Temple's bound for BeLiHe₂H₃¹³⁺ as a piece of the body-centred cubic lattice

Nuclei 1–7, of charges 2, 1, 4, 1, 3, 1, 2, are fixed at (0,1,1), (1,0,2), (1,2,0), (2,1,1), (3,0,2), (3,2,2) and (4,1,1), in units of 0.8/√3. An electron in ℝ³, at distances r₁, …, r₇ from them, has H = −½Δ − 2/r₁ − 1/r₂ − 4/r₃ − 1/r₄ − 3/r₅ − 1/r₆ − 2/r₇ in atomic units. We enclose its ground energy E from a trial function's mean ⟨H⟩ and variance σ².

Bounds are rounded outwards (lower ones down, upper ones up), and gaps come from the printed numbers. Each basis's ⟨H⟩ and Eckart's numerator are rounded up, and ρ and Eckart's denominator down.

The point group is C₁, and no two sites are equivalent. The distances, which the sums use unrounded, are
site | to 1 | to 2 | to 3 | to 4 | to 5 | to 6 | to 7 | others' charge/distance, summed | ⟨H⟩ in its 1s orbital
1 | 0 | 0.8 | 0.8 | 0.924 | 1.53 | 1.53 | 1.85 | 11.0 | −12.3
2 | 0.8 | 0 | 1.31 | 0.8 | 0.924 | 1.31 | 1.53 | 12.1 | −9.48
3 | 0.8 | 1.31 | 0 | 0.8 | 1.6 | 1.31 | 1.53 | 8.46 | −16.4
4 | 0.924 | 0.8 | 0.8 | 0 | 0.8 | 0.8 | 0.924 | 15.6 | −10.7
5 | 1.53 | 0.924 | 1.6 | 0.8 | 0 | 0.924 | 0.8 | 9.72 | −14.1
6 | 1.53 | 1.31 | 1.31 | 0.8 | 0.924 | 0 | 0.8 | 12.1 | −9.48
7 | 1.85 | 1.53 | 1.53 | 0.924 | 0.8 | 0.8 | 0 | 10.4 | −11.8

If ρ is at most the next level, then ⟨(H−E)(H−ρ)⟩ ≥ 0, so E ≥ ⟨H⟩ − σ²/(ρ − ⟨H⟩) once ⟨H⟩ < ρ. Birman–Schwinger with N Sturmian shells on each of the 7 sites and a bounded tail certifies these floors under the first three levels:
N | lowest | second | third | time
2 | −27.0 | −22.4 | −18.4 | 40 ms
4 | −19.2 | −16.0 | −13.3 | 0.1 s
6 | −17.5 | −15.2 | −12.4 | 1.0 s
8 | −17.14 | −14.99 | −12.17 | 5.8 s
So take ρ = −15.

As a first trial function u, add up
e^(−12r₁²);
2e^(−1.5r₃²) + 10e^(−12r₃²);
2e^(−1.5r₄²) + e^(−12r₄²);
e^(−12r₅²).
With T = −½Δ and V = T − H, normalized u has ⟨T⟩ = 5.23, ⟨V⟩ = 21.39, ‖Tu‖² = 108.2, 2⟨Tu,Vu⟩ = 379.2 and ⟨V²⟩ = 592.8. So ⟨H⟩ is in [−16.16, −16.15] and σ² = ‖Hu‖² − ⟨H⟩² ≈ 108.2 − 379.2 + 592.8 − 261.1, from unrounded integrals, is at most 60.8, which gives E ≥ −16.16 − 60.8/1.15 ≥ −69.1.

Now give each site Gaussians with exponents 0.3×2.5ʲ, j = 0–31 for s, 1–10 for p, 1–6 for d and 2–4 for f; the interval integrals take 48 s. Temple uses the Ritz vector, and Lehmann's bound is Temple's maximized over the basis, which grows in j or in angular momentum, whichever gives the smaller σ². The split is the percentage of σ² within 0.03 of a site, from 0.03 to 0.3, and beyond 0.3 (uncertified).
basis | size | ⟨H⟩ | σ² ≤ | split | Temple | Lehmann | its gap/(−E)
s, j≤3 | 28 | −16.08 | 45.5 | 34/55/11 | −58.3 | −44.8 | 170%
s, j≤6 | 49 | −16.74 | 43.8 | 82/15/3 | −42.0 | −30.8 | 83%
s, j≤10 | 77 | −16.77 | 10.3 | 85/6/9 | −22.6 | −21.1 | 26%
s, j≤15 | 112 | −16.77 | 2.38 | 39/20/41 | −18.2 | −18.0 | 7.3%
sp, j≤15 | 322 | −16.861 | 0.984 | 92/2/6 | −17.39 | −17.32 | 2.7%
sp, j≤20 | 357 | −16.8612 | 0.178 | 55/12/33 | −16.957 | −16.947 | 0.51%
sp, j≤25 | 392 | −16.8612 | 0.0945 | 16/23/61 | −16.912 | −16.903 | 0.25%
spd, j≤25 | 602 | −16.86320 | 0.0141 | 67/10/23 | −16.8708 | −16.8701 | 0.041%
spd, j≤31 | 644 | −16.86320 | 0.00533 | 14/26/60 | −16.8661 | −16.8656 | 0.014%
spdf, j≤31 | 791 | −16.863257 | 0.00153 | 43/19/38 | −16.86408 | −16.86397 | 0.0042%
In the last row Temple's bound is 0.00153/1.86 ≈ 0.00082 under ⟨H⟩, and beats the Sturmian floor −17.14.

Raising the top exponent from 279397 to 2.7×10⁷ divides σ² by 5.5 and lifts Temple's bound by 0.43, while the unrounded ⟨H⟩ moves by 1×10⁻⁷. A missing cusp costs variance in proportion to (charge × ψ)² at the site. The best ψ has |ψ| = 0.59 at {1}, |ψ| = 0.15 at {2}, |ψ| = 4.1 at {3}, |ψ| = 0.61 at {4}, |ψ| = 0.35 at {5}, |ψ| = 0.12 at {6} and |ψ| = 0.14 at {7}, which, counting every site, predicts shares of 1%, <1%, 99%, <1%, <1%, <1% and <1%; within 0.03 of the sites, the row sp, j≤15 has 1%, <1%, 99%, <1%, <1%, <1% and <1%. In the row s, j≤6, Lehmann's vector cuts Temple's error, measured from −16.863257, 1.8-fold although only 69% of it is the wanted state; 27% is the last row's second Ritz state, at −14.9.

Leaving out some of the 791 functions moves the two unrounded bounds as follows:
left out | ⟨H⟩ rises by | Lehmann falls by
j>10 | 0.00011 | 2.9
exponents up to 0.75 | 2.7×10⁻⁵ | 0.00027
p | 0.0036 | 0.11
d | 0.0014 | 0.026
f | 5.0×10⁻⁵ | 0.0015
those on {1} | 0.011 | 0.25
those on {2} | 0.00020 | 0.0066
those on {3} | 0.83 | 1.8
those on {4} | 0.0032 | 0.064
those on {5} | 0.0040 | 0.0035
those on {6} | 0.00011 | 0.0038
those on {7} | 0.00043 | 0.0033

The second level's floor from N = 2, −22.4, is under E itself and can't serve as ρ. With ρ = −16 from N = 4, Temple's last gap would be 0.0018 in place of 0.00082. Lehmann's method with two levels under ρ = −12.2 gives E ≥ −16.86355. Its floor for the second level, with the second Ritz value, puts that level in [−14.86826, −14.86805], which is [1.99499, 1.99550] above E. By Eckart's inequality, at most (⟨H⟩ − E)/(ρ − E) ≤ 0.00030/1.86 ≤ 0.00017 of the last Ritz vector's squared norm lies outside the true state. Altogether −16.86355 ≤ E ≤ −16.863257.